Gap of an XYZ ferromagnet at its factorizing field on the body-centred cubic lattice

Spins ½ sit on the body-centred cubic lattice (each site has 8 neighbours). H sums a term h over the bonds: P + (1/2)Q, where P projects on 2|↑↑⟩ − 3|↓↓⟩ and Q on the singlet. Bound the least nonzero level Δ in the limit of large tori.

All bounds are rounded outwards (lower ones down, upper ones up). The percentage width comes from the printed bounds.

In Pauli matrices, h = 3/8 − (37/104)XX′ + (11/104)YY′ + (1/8)ZZ′ − (5/52)(Z + Z′). The two uniform products of |↑⟩ ± (√6/3)|↓⟩ have zero energy, and overlap by 1/5 per site.

Upper bounds. Call one ground state's spin 0 and the orthogonal spin 1. Then h gives 01 the energy 37/52 and 11 the energy 1/13, with amplitude 11/52 for 01 ↔ 10 and −√6/13 for 01 ↔ 11. Waves of a few flips become orthogonal to both ground states on large tori. One flip spread evenly over all sites costs 8 × 12/13 = 96/13. The normalized uniform waves of one flip and two on bonds have the matrix [[96/13,−4√6/13], [−4√6/13,261/26]], whose lowest level gives Δ ≤ 7.19. The best one-flip Bloch wave found gives Δ ≤ 4.00001. Allowing up to 4 moves away from one flip gains nothing in the first 6 digits.

Lower bounds come from H² ≥ γH. In H², products of disjoint bonds are ≥ 0, and adjacent ones obey {h,h′} ≥ −c(h + h′), with c set by the worse parity sector of three spins:
on ↓↑↑, ↑↓↑, ↑↑↓, ↓↓↓: h + h′ = [[29,−13,0,−24], [−13,26,−13,0], [0,−13,29,−24], [−24,0,−24,72]]/52, {h,h′} = [[416,−377,745,−1176], [−377,338,−377,624], [745,−377,416,−1176], [−1176,624,−1176,2592]]/2704, c = 0.2182 ≤ 0.219
Also (1/2)h ≤ h² ≤ h. So each bond is left with γ = 1/2 − 14 × 0.219 ≈ −2.6, which proves nothing.

Knabe's argument squares the star of bonds at each site, which counts each adjacent pair once and each h² twice. The star of 8 has gap ≥ 0.636. Then each bond is left with γ = 0.636 + 0.636 − 1, and Δ ≥ 0.272.
The squares of bonds have gap 1. Square each instead, with weight 1/3 so that no product is overcounted, correct the count of h², and pay c for the adjacent pairs left over. Then each bond is left with γ = 4 × 1 − 3 − 6 × 0.219 ≈ −0.31, which proves nothing.

A semidefinite program instead splits H² − γH, sharing out its nearby products and each P and Q among clusters so that every cluster's operator is ≥ 0:
clusters added | shapes so far | unknown weights | Δ ≥ | seconds
three connected sites | 3 | 6 | fails (≈ −2.3) | 0.02
a site with its neighbours and all their mutual bonds | 4 | 11 | 0.586 | 2
loops of 4 sites | 6 | 20 | 2.98 | 2
all connected sets of 4 | 16 | 89 | 2.98 | 3
all connected sets of 5 | 77 | 809 | 3.9946 | 8
two loops with a common bond, up to 7 sites | 82 | 924 | 3.99977 | 7
Without the products of disjoint bonds, the last row would give 1.03.

So 3.99977 ≤ Δ ≤ 4.00001, a width of 0.0060% of the upper bound.